A sum of squares for two coupled anharmonic coordinates

(a) A particle in two dimensions has H = −∇² + V with V = 4x⁴ + x³y/4 + 9y⁴ + x²/2 (ħ²/2m = 1). E₀ is its lowest energy. Enclose E₀ between a sum of squares and a Gaussian.
(b) As in (a), with V = 4x⁴ + x³y/4 + 9y⁴ + 4x².
(c) As in (a), with V = 4x⁴ + x³y/4 + 9y⁴ + 9x².

Bounds are rounded outwards (lower ones down, upper ones up). Gaps and percentages come from the rounded numbers as printed.

(a) For any real vector field W, H = ΣAᵢ†Aᵢ + U with Aᵢ = ∂ᵢ + Wᵢ and U = V + div W − |W|². So E₀ ≥ min U.

W = (2x, 2y) has div W = 4 and |W|² = 4x² + 4y², so
  U = 4x⁴ + x³y/4 + 9y⁴ − 7x²/2 − 4y² + 4
    = 4(x² + xy/32 − y²/8 − 7/16)² + (143/16)(xy/572 + y² − 71/286)² + (2279/2288)(xy + 134/2279)² + 6108/2279
and E₀ ≥ 6108/2279 > 2.68.

W = (3x/2, 2y) has div W = 7/2 and |W|² = 9x²/4 + 4y², so
  U = 4x⁴ + x³y/4 + 9y⁴ − 7x²/4 − 4y² + 7/2
    = 4(x² + xy/32 − y²/16 − 7/32)² + (575/64)(xy/1150 + y² − 263/1150)² + (1141/2300)(xy + 67/1141)² + 3237/1141
and E₀ ≥ 3237/1141 > 2.83.

Upper bound. Let ψ² be Gaussian with covariance C = [[α, κ], [κ, β]] and mean 0, so that its kinetic energy is tr C⁻¹/4. Here ⟨V⟩ = 12α² + 3ακ/4 + 27β² + α/2. With α = 1/4, β = 1/6 and κ = 0, E₀ ≤ (1 + 3/2) + (3/4 + 3/4 + 1/8) = 33/8 < 4.13.

So 2.83 ≤ E₀ ≤ 4.13, a gap of 32% of the zero-point energy. Numerically (uncertified) E₀ ≈ 4.001. On the same scale the lower bounds 2.68 and 2.83 miss it by 33% and 29%, and the upper by 3.2%.

(b) W = (9x/4, 9y/4) has div W = 9/2 and |W|² = 81x²/16 + 81y²/16, so
  U = 4x⁴ + x³y/4 + 9y⁴ − 17x²/16 − 81y²/16 + 9/2
    = 4(x² + xy/32 − y²/8 − 17/128)² + (143/16)(xy/572 + y² − 665/2288)² + (2279/2288)(xy + 9/424)² + 199395/54272
and E₀ ≥ 199395/54272 > 3.67.

Upper bound. Here ⟨V⟩ = 12α² + 3ακ/4 + 27β² + 4α. With α = 1/5, β = 1/6 and κ = 0, E₀ ≤ (5/4 + 3/2) + (12/25 + 3/4 + 4/5) = 239/50 = 4.78.

So 3.67 ≤ E₀ ≤ 4.78, a gap of 24% of the zero-point energy. Numerically (uncertified) E₀ ≈ 4.689. On the same scale the lower bound misses it by 22%, and the upper by 1.9%.

(c) W = (8x/3, 8y/3) has div W = 16/3 and |W|² = 64x²/9 + 64y²/9, so
  U = 4x⁴ + x³y/4 + 9y⁴ + 17x²/9 − 64y²/9 + 16/3
    = 4(x² + xy/32 − 9y²/32 + 1/9)² + (2223/256)(xy/247 + y² − 32/81)² + 2219x²y²/988 + x² + 2864/729
and E₀ ≥ 2864/729 > 3.92.

W = (10x/3, 2y) has div W = 16/3 and |W|² = 100x²/9 + 4y², so
  U = 4x⁴ + x³y/4 + 9y⁴ − 19x²/9 − 4y² + 16/3
    = 4(x² + xy/32 − y²/16 − 19/72)² + (575/64)(xy/1150 + y² − 238/1035)² + (1141/2300)(xy + 80/1141)² + 15668/3423
and E₀ ≥ 15668/3423 > 4.57.

Upper bound. Here ⟨V⟩ = 12α² + 3ακ/4 + 27β² + 9α. With α = 1/8, β = 1/6 and κ = 0, E₀ ≤ (2 + 3/2) + (3/16 + 3/4 + 9/8) = 89/16 < 5.57.

So 4.57 ≤ E₀ ≤ 5.57, a gap of 18% of the zero-point energy. Numerically (uncertified) E₀ ≈ 5.481. On the same scale the lower bounds 3.92 and 4.57 miss it by 28% and 17%, and the upper by 1.6%.